A lower bound worked in full for SiNO with N–O at 2 Å, (5e, 4o)

The model geometry is linear, with these bond lengths in Å: N–O 1.19; Si–N 1.63. From there N–O is set to 2 Å, the pieces moving rigidly. H is the Coulomb Hamiltonian of 5 electrons in the 4 natural orbitals of a ²B₂ CASSCF/def2-SVP solution, with 12 inner orbitals (8 a₁, 2 b₁, 2 b₂) kept full.

Orbitals (C2v labels; main atomic weights):
1 (b₁): mixed π; O 2p 55%, N 2p 32%
2 (a₁): σ(N–O); O 2p 53%, N 2p 39%
3 (b₂): O 2pπ
4 (a₁): σ*(N–O); O 2p 47%, N 2p 39%

With E_pq = Σ_σ a†_pσ a_qσ, and leaving out the constant energy of the nuclei and inner orbitals, H = Σ h_pq E_pq + ½ Σ (pq|rs)(E_pq E_rs − δ_qr E_ps). The integrals below, rounded to whole millihartrees (mEh), define this finite model, whose lower bounds say nothing about the continuum. Those not related to them by permutation symmetry are zero.
h₁₁ = −2278, h₂₂ = −2356, h₃₃ = −2641, h₄₄ = −2222, h₂₄ = −402
(11|11) = 459, (22|22) = 513, (33|33) = 825, (44|44) = 567, (11|22) = 437, (11|33) = 506, (11|44) = 460, (22|33) = 506, (22|44) = 533, (33|44) = 531
(12|12) = 16, (13|13) = 23, (14|14) = 20, (23|23) = 21, (24|24) = 229, (34|34) = 23
(11|24) = 69, (12|14) = 5, (22|24) = 44, (23|34) = 20, (24|33) = 236, (24|44) = 45

Enclose its lowest doublet energy E by a trial state and a certificate short enough to check.

Energy bounds are rounded outwards (lower ones down, upper ones up), and floors on eigenvalues and the certificate's constant are rounded down. Gaps come from the printed energies.

The determinant Φ with occupations |2210⟩ has E₀ = 2h₁₁ + 2h₂₂ + h₃₃ + (11|11) + (22|22) + 4(11|22) + 2(11|33) + 2(22|33) − 2(12|12) − (13|13) − (23|23) = −7241. These orthogonal functions have its spin:
E₄₂²Φ/2, with coupling to Φ (24|24) = 229, lies −2h₂₂ + 2h₄₄ − (22|22) + (44|44) − 4(11|22) + 4(11|44) − 2(22|33) + 2(33|44) + 2(12|12) − 2(14|14) + (23|23) − (34|34) = 454 above it
E₄₃E₃₂Φ, with squared norm 2 and coupling to Φ h₂₄ + 2(11|24) − (12|14) + (22|24) + (23|34) + (24|33) = 31
On Φ and these, H − E₀ has the lower triangle [0; 229, 454; 31, −28, 280]. The coefficients 1, −0.42, −0.09 give E ≤ −7241 − 117.7032/1.1926 ≤ −7339.69. Full CI, which is numerically exact, gives E ≤ −7344.326, so the correlation energy E₀ − E is 103.326 mEh.

On 5 electrons, H is a sum over pairs of K = (h + h′)/4 + v, where h and h′ act on the pair's two electrons and v is their repulsion. A doublet has on average 4 singlet and 6 triplet pairs. Each costs at least K's lowest eigenvalue for its spin (the D condition). The normalized pair 11 has 2×(−2278)/4 + 459 = −680.0, and 12 has (−2278 − 2356)/4 + 437 ± 16. Here are K's blocks, as rounded lower triangles, each with a floor on its eigenvalues that was proved by exact elimination.
Singlet 11, 22, 24, 33, 44: [−680.0; 16.0, −665.0; 7.1, −79.9, −382.5; 23.0, 21.0, 28.3, −495.5; 20.0, 229.0, −78.5, 23.0, −544.0] ≥ −842.0
Singlet 12, 14: [−705.5; −26.5, −645.0] ≥ −715.5
Singlet 13: at least −700.8
Singlet 23, 34: [−722.3; 155.5, −661.8] ≥ −850.5
Triplet 12, 14: [−737.5; −36.5, −685.0] ≥ −756.3
Triplet 13: at least −746.8
Triplet 23, 34: [−764.3; −115.5, −707.8] ≥ −855.0
Triplet 24: −840.5
So E ≥ −4×850.5 − 6×855.0 = −8532.0, a gap of 1149% of the correlation energy.

Holes give the Q condition. The full shell has the Fock elements F₁₁ = −2278 + 459 + 2×437 − 16 + 2×506 − 23 + 2×460 − 20 = 928, F₂₂ = −2356 + 513 + 2×437 − 16 + 2×506 − 21 + 2×533 − 229 = 843, F₃₃ = −2641 + 825 + 2×506 − 23 + 2×506 − 21 + 2×531 − 23 = 1203, F₄₄ = −2222 + 567 + 2×460 − 20 + 2×533 − 229 + 2×531 − 23 = 1121 and F₂₄ = 272, and the energy tr(h + F) = −5402. Its 3 holes have −F for h and the same repulsion, and form 1.5 singlet and 1.5 triplet pairs.
Singlet 11, 22, 24, 33, 44: [−469.0; 16.0, −330.0; 7.1, −130.1, −220.0; 23.0, 21.0, 28.3, −378.0; 20.0, 229.0, −128.7, 23.0, −554.0] ≥ −701.7
Singlet 12, 14: [−432.5; −62.0, −544.5] ≥ −572.1
Singlet 13: −536.5
Singlet 23, 34: [−496.0; 120.0, −608.0] ≥ −684.5
Triplet 12, 14: [−464.5; −72.0, −584.5] ≥ −618.3
Triplet 13: −582.5
Triplet 23, 34: [−538.0; −80.0, −654.0] ≥ −694.9
Triplet 24: −678.0
So E ≥ −5402 − 1.5×701.7 − 1.5×694.9 = −7496.9, a gap of 148%.

Subtracting squares first does better. Let γ_pq = ⟨E_pq⟩ and Γ_pq,rs = Σ_στ ⟨a†_pσ a†_qτ a_sτ a_rσ⟩ = Γ_qp,sr = Γ_rs,pq in a real state, so that ⟨H⟩ = Σ h_pq γ_pq + ½ Σ (pr|qs) Γ_pq,rs. ‖B‖² is ⟨B†B⟩ summed over any spin components, P†_pq = a†_p↑a†_q↓ + a†_q↑a†_p↓ (one term if p = q), and σ_pq = a†_p σ a_q with Pauli's matrices.
s₁ = ‖E₂₄ + 0.89E₃₃ + 0.42E₄₂ − 0.95‖² = 0.9025 + 0.1764γ₂₂ − 0.8989γ₃₃ + γ₄₄ − 2.698γ₂₄ + 1.1764Γ₂₄,₄₂ + 0.7921Γ₃₃,₃₃ + 0.84Γ₂₂,₄₄ + 2.5276Γ₂₃,₄₃
s₂ = ‖σ₂₄ − 0.38σ₄₂ − 0.17σ₃₃‖² = 0.4332γ₂₂ + 0.0867γ₃₃ + 3γ₄₄ − 2.2888Γ₂₄,₂₄ − 1.1444Γ₂₄,₄₂ − 0.0867Γ₃₃,₃₃ + 2.28Γ₂₂,₄₄ + 0.4216Γ₂₃,₃₄ + 0.2108Γ₂₃,₄₃
s₃ = ‖P†₂₄ − 0.45P†₂₂ − 0.17P†₄₄‖² = 2.2314 − 1.2025γ₂₂ − 1.0289γ₄₄ + 1.24γ₂₄ + 0.10125Γ₂₂,₂₂ + Γ₂₄,₂₄ + Γ₂₄,₄₂ + 0.01445Γ₄₄,₄₄ − 0.9Γ₂₂,₂₄ + 0.0765Γ₂₂,₄₄ − 0.34Γ₂₄,₄₄
s₄ = ‖P†₂₂ + 0.51P†₂₄ + 0.39P†₄₄‖² = 1.6723 − 1.2601γ₂₂ − 0.4122γ₄₄ − 1.4178γ₂₄ + 0.5Γ₂₂,₂₂ + 0.2601Γ₂₄,₂₄ + 0.2601Γ₂₄,₄₂ + 0.07605Γ₄₄,₄₄ + 1.02Γ₂₂,₂₄ + 0.39Γ₂₂,₄₄ + 0.3978Γ₂₄,₄₄
s₅ = ‖P†₁₃‖² = 2 − γ₁₁ − γ₃₃ + Γ₁₃,₁₃ + Γ₁₃,₃₁
s₆ = ‖P†₃₃ + 0.41P†₁₁‖² = 1.1681 − 0.1681γ₁₁ − γ₃₃ + 0.08405Γ₁₁,₁₁ + 0.5Γ₃₃,₃₃ + 0.41Γ₁₁,₃₃
s₇ = ‖E₁₄ + 0.54E₁₂ + 0.49E₂₁ + 0.2E₄₁‖² = 0.2801γ₁₁ + 0.2916γ₂₂ + γ₄₄ + 1.08γ₂₄ + 0.5317Γ₁₂,₂₁ + 1.04Γ₁₄,₄₁ + 0.5292Γ₁₁,₂₂ + 1.196Γ₁₁,₂₄ + 0.4Γ₁₁,₄₄ + 1.276Γ₁₂,₄₁
s₈ = ‖E₁₂ − 0.78E₁₄ + 0.54E₂₁ − 0.12E₄₁‖² = 0.306γ₁₁ + γ₂₂ + 0.6084γ₄₄ − 1.56γ₂₄ + 1.2916Γ₁₂,₂₁ + 0.6228Γ₁₄,₄₁ + 1.08Γ₁₁,₂₂ − 1.0824Γ₁₁,₂₄ + 0.1872Γ₁₁,₄₄ − 1.6896Γ₁₂,₄₁
s₉ = ‖P†₁₁ − 0.41P†₃₃‖² = 1.1681 − γ₁₁ − 0.1681γ₃₃ + 0.5Γ₁₁,₁₁ + 0.08405Γ₃₃,₃₃ − 0.41Γ₁₁,₃₃

In ⟨H⟩ − 119s₁ − 32.8s₂ − 82s₃ − 27s₄ − 14.2s₅ − 37.9s₆ − 10s₇ − s₈ − 4.6s₉, these coefficients change:
constant: −0.9025×119 − 2.2314×82 − 1.6723×27 − 2×14.2 − 1.1681×37.9 − 1.1681×4.6 ≥ −413.57
γ₁₁: −2278 + 14.2 + 0.1681×37.9 − 0.2801×10 − 0.306×1 + 4.6 ≈ −2255.94
γ₂₂: −2356 − 0.1764×119 − 0.4332×32.8 + 1.2025×82 + 1.2601×27 − 0.2916×10 − 1 ≈ −2262.49
γ₃₃: −2641 + 0.8989×119 − 0.0867×32.8 + 14.2 + 37.9 + 0.1681×4.6 ≈ −2484
γ₄₄: −2222 − 119 − 3×32.8 + 1.0289×82 + 0.4122×27 − 10 − 0.6084×1 ≈ −2354.51
γ₂₄: −804 + 2.698×119 − 1.24×82 + 1.4178×27 − 1.08×10 + 1.56×1 ≈ −555.58
Γ₁₁,₁₁: 229.5 − 0.08405×37.9 − 0.5×4.6 ≈ 224.01
Γ₁₂,₂₁: 16 − 0.5317×10 − 1.2916×1 ≈ 9.39
Γ₁₃,₁₃: 506 − 14.2 = 491.8
Γ₁₃,₃₁: 23 − 14.2 = 8.8
Γ₁₄,₄₁: 20 − 1.04×10 − 0.6228×1 ≈ 8.98
Γ₂₂,₂₂: 256.5 − 0.10125×82 − 0.5×27 ≈ 234.7
Γ₂₄,₂₄: 533 + 2.2888×32.8 − 82 − 0.2601×27 ≈ 519.05
Γ₂₄,₄₂: 229 − 1.1764×119 + 1.1444×32.8 − 82 − 0.2601×27 ≈ 37.52
Γ₃₃,₃₃: 412.5 − 0.7921×119 + 0.0867×32.8 − 0.5×37.9 − 0.08405×4.6 ≈ 301.75
Γ₄₄,₄₄: 283.5 − 0.01445×82 − 0.07605×27 ≈ 280.26
Γ₁₁,₂₂: 16 − 0.5292×10 − 1.08×1 ≈ 9.63
Γ₁₁,₂₄: 10 − 1.196×10 + 1.0824×1 ≈ −0.88
Γ₁₁,₃₃: 23 − 0.41×37.9 + 0.41×4.6 ≈ 9.35
Γ₁₁,₄₄: 20 − 0.4×10 − 0.1872×1 ≈ 15.81
Γ₁₂,₄₁: 10 − 1.276×10 + 1.6896×1 ≈ −1.07
Γ₂₂,₂₄: 88 + 0.9×82 − 1.02×27 = 134.26
Γ₂₂,₄₄: 229 − 0.84×119 − 2.28×32.8 − 0.0765×82 − 0.39×27 ≈ 37.45
Γ₂₃,₃₄: 40 − 0.4216×32.8 ≈ 26.17
Γ₂₃,₄₃: 472 − 2.5276×119 − 0.2108×32.8 ≈ 164.3
Γ₂₄,₄₄: 90 + 0.34×82 − 0.3978×27 ≈ 107.14
Sharing each, unrounded, among its equal moments gives new integrals, and a new K.
Singlet 11, 22, 24, 33, 44: [−679.94; 9.63, −661.85; −0.62, −3.28, −597.68; 9.35, 21.00, 28.28, −638.51; 15.81, 37.45, −22.45, 23.00, −616.73] ≥ −684.42
Singlet 12, 14: [−683.21; −0.98, −683.63] ≥ −684.43
Singlet 13: at least −684.39
Singlet 23, 34: [−659.62; 25.79, −655.63] ≥ −683.50
Triplet 12, 14: [−702.00; 0.09, −701.59] ≥ −702.02
Triplet 13: at least −701.99
Triplet 23, 34: [−701.62; 0.38, −701.63] ≥ −702.01
Triplet 24: at least −672.73
So E ≥ −413.57 − 4×684.43 − 6×702.02 = −7363.41, a gap of 18%, and with the short trial state −7363.41 ≤ E ≤ −7339.69.

What each square buys, with the weights optimized afresh each time:
square | E ≥ with those up to it | E ≥ with all but it
s₁ | −7658 | −7955
s₂ | −7513.6 | −7511.7
s₃ | −7423.9 | −7487.4
s₄ | −7399.7 | −7403.1
s₅ | −7389.6 | −7377.1
s₆ | −7386.9 | −7389.6
s₇ | −7366.6 | −7386.6
s₈ | −7364.7 | −7366.1
s₉ | −7361.7 | −7364.7

A semidefinite program over all squares of aa, a†a† and a†a (DQG) certifies −7349.19 (a gap of 4.7%, in 0.02 s). Adding T1 and T2′, the sums of two squares of cubic operators whose three-electron terms cancel, gives −7344.327 (exact but for rounding).